Local-energy lower bounds in the M = 0⁺ sector of a two-dimensional trion X⁻ with masses 2 : 1 : 3

Particles 1 and 2 are electrons from different bands, with masses 2 and 1, and 3 is a hole of mass 3. They move in a continuous plane with parabolic bands and 1/r potentials. With ħ = e²/ε = 1,
H = p₁²/4 + p₂²/2 + p₃²/6 − 1/r₁ − 1/r₂ + 1/r₁₂,
where r₁ and r₂ are measured from particle 3 and p₃ = −p₁ − p₂.
The M = 0⁺ sector has angular momentum 0 and even parity under reflection. Its continuum starts at E∞ = −2.4, the 1s energy of the exciton (1, 3), whose reduced mass is 1.2. Bound the bottom E₁ of its spectrum from below without knowing any higher level, with gaps relative to |E∞|.

Bounds and the final range are rounded outwards (lower ends down, upper ends up). Gaps come from the printed numbers.

Barta's inequality. Take φ = exp(−S), which needn't be normalizable. Writing ψ = φf gives ⟨H⟩ = ∫ |φ|² Σᵢ|∇ᵢf|²/(2mᵢ) + ⟨Hφ/φ⟩, so E₁ is at least the infimum of the local energy Hφ/φ = V + Σᵢ(ΔᵢS − |∇ᵢS|²)/(2mᵢ). The poles of the potential V cancel if S's slope in each distance is exactly that pair's reduced mass times its attraction, divided by ½ (in a plane), here 1.2 × 1/0.5, 0.75 × 1/0.5 and −(2/3) × 1/0.5. That gives S₀ = 2.4r₁ + 1.5r₂ − (4/3)r₁₂ and, with θᵢ the angle at particle i,
Hφ/φ = −157/30 + 1.6 cos θ₁ + 2 cos θ₂ − 1.2 cos θ₃.
This is least on a straight line, since a stationary triangle would need all three cosines' coefficients to share a strict sign. With particle 1, 2 or 3 in the middle it is −181/30, −41/6 or −13/30, so E₁ ≥ −41/6. Dropping the repulsion and p₃² gives −6, which is better. From above, 126 Hylleraas terms give E₁ ≤ −2.4089.

Cubic corrections. Take S = S₀ + P/(ℓ² + r₁² + r₂²) with ℓ = 1, where the cubic P leaves those slopes unchanged wherever two particles meet. Hφ/φ is concave in P, so the best P solves a convex problem. Its terms were dropped one at a time, always the one least missed on a sample of triangles. The table admits them in the reverse order, and gives the best bound so far:
term added | E₁ ≥ | gap/|E∞|
r₁₂² | −41/6 | 1.8
r₁(r₂² − r₁₂²) | −6.05 | 1.5
r₂(r₁² − r₁₂²) | −4.99 | 1.1
r₂³ | −4.93 | 1.1
r₁³ | −4.35 | 0.81
r₁₂³ | −4.23 | 0.76
[r₁r₂(r₁ + r₂ − r₁₂) + r₁₂(r₁² + r₂²)/2] | −3.87 | 0.61
r₂² | −3.85 | 0.60
r₁² | −3.79 | 0.58
r₁₂(r₁² − r₂²) | −3.79 | 0.58
With all the terms, ℓ = 0.1 gives −5.09, ℓ = 0.3 gives −4.42, ℓ = 0.6 gives −4 and ℓ = 3 gives −4.51.

Certificates. Clearing denominators turns Hφ/φ − E into a polynomial of degree 11, and its Bernstein coefficients are checked to be nonnegative on boxes of size and shape that cover all triangles, however large. With P's coefficients rounded, which can cost a little,
P = 0.92r₁₂² − 0.79r₁(r₂² − r₁₂²) − 0.39r₂(r₁² − r₁₂²) proves E₁ ≥ −5;
P = r₁₂² − 0.46r₁³ − 0.58r₂³ − 0.3r₁(r₂² − r₁₂²) − 0.45r₂(r₁² − r₁₂²) proves E₁ ≥ −4.36;
P = 1.06r₁₂² − 1.26r₁³ − 1.25r₂³ − 0.852r₁₂³ − 1.32r₁(r₂² − r₁₂²) − 1.28r₂(r₁² − r₁₂²) + 1.4[r₁r₂(r₁ + r₂ − r₁₂) + r₁₂(r₁² + r₂²)/2] proves E₁ ≥ −3.88. On a few triangles, the local energy of S₀ compares as follows with that for the last P, whose three parts use the unrounded slopes:
r₁, r₂, r₁₂ | Hφ/φ for S₀ | S's three slopes | V | terms linear in S | quadratic term | Hφ/φ
0.3, 0.6, 0.6 | −3.4 | 2.26, 0.879, −0.0839 | −3.33 | 3.36 | −2.74 | −2.71
0.3, 0.6, 0.9 | −0.4 | 2.42, 1.03, 0.0431 | −3.9 | 3.6 | −2.4 | −2.7
0.3, 1.5, 1.2 | −6.0 | 2.33, 0.0421, 0.292 | −3.2 | 3.2 | −2.0 | −2.0
0.3, 1.5, 1.8 | −0.4 | 2.57, 0.177, 0.128 | −3.4 | 3.4 | −2.8 | −2.8
0.6, 0.3, 0.3 | −6.8 | 1.72, 1.34, −0.523 | −1.7 | 3.3 | −3.6 | −2.0
0.6, 0.9, 1.2 | −2.1 | 2.04, 0.545, 0.322 | −1.9 | 0.6 | −2.3 | −3.6
0.6, 3, 3 | −3.2 | 2.48, −0.0243, 0.132 | −1.7 | 1.6 | −2.6 | −2.7
1.5, 0.6, 1.2 | −5.2 | 0.971, 1.30, 0.336 | −1.5 | 1.7 | −1.9 | −1.7

What holds the cubic bound down at ℓ = 1. The dual optimum (uncertified) is a distribution over the triangles where Hφ/φ is least. Each row merges nearby triangles and shows the heaviest:
weight | r₁, r₂, r₁₂
43% | 0.64, 0.82, 1.33
17% | 0.251, 0.251, ≈ 0 (flat)
17% | infinitely large, as 1.00 : 1.00 : ≈ 0 (flat)
12% | ≈ 0, 0.741, 0.741 (flat)
6% | infinitely large, as 1.00 : ≈ 0 : 1.00 (flat)
4% | 0.617, ≈ 0, 0.617 (flat)
1% | all others

Higher degrees. Take S = S₀ + P/(ℓ² + r₁² + r₂²)ⁿ, with P of degree 2n + 1 and ℓ from a coarse scan:
n | coefficients | ℓ | E₁ ≥ | gap/|E∞| | seconds
1 | 10 | 1 | −3.79 | 0.58 | 0.7
2 | 40 | 0.9 | −2.599 | 0.079 | 6
3 | 98 | 0.6 | −2.4471 | 0.016 | 40
So −2.4471 ≤ E₁ ≤ −2.4089. The binding energy lies between 0.0089 and 0.0471.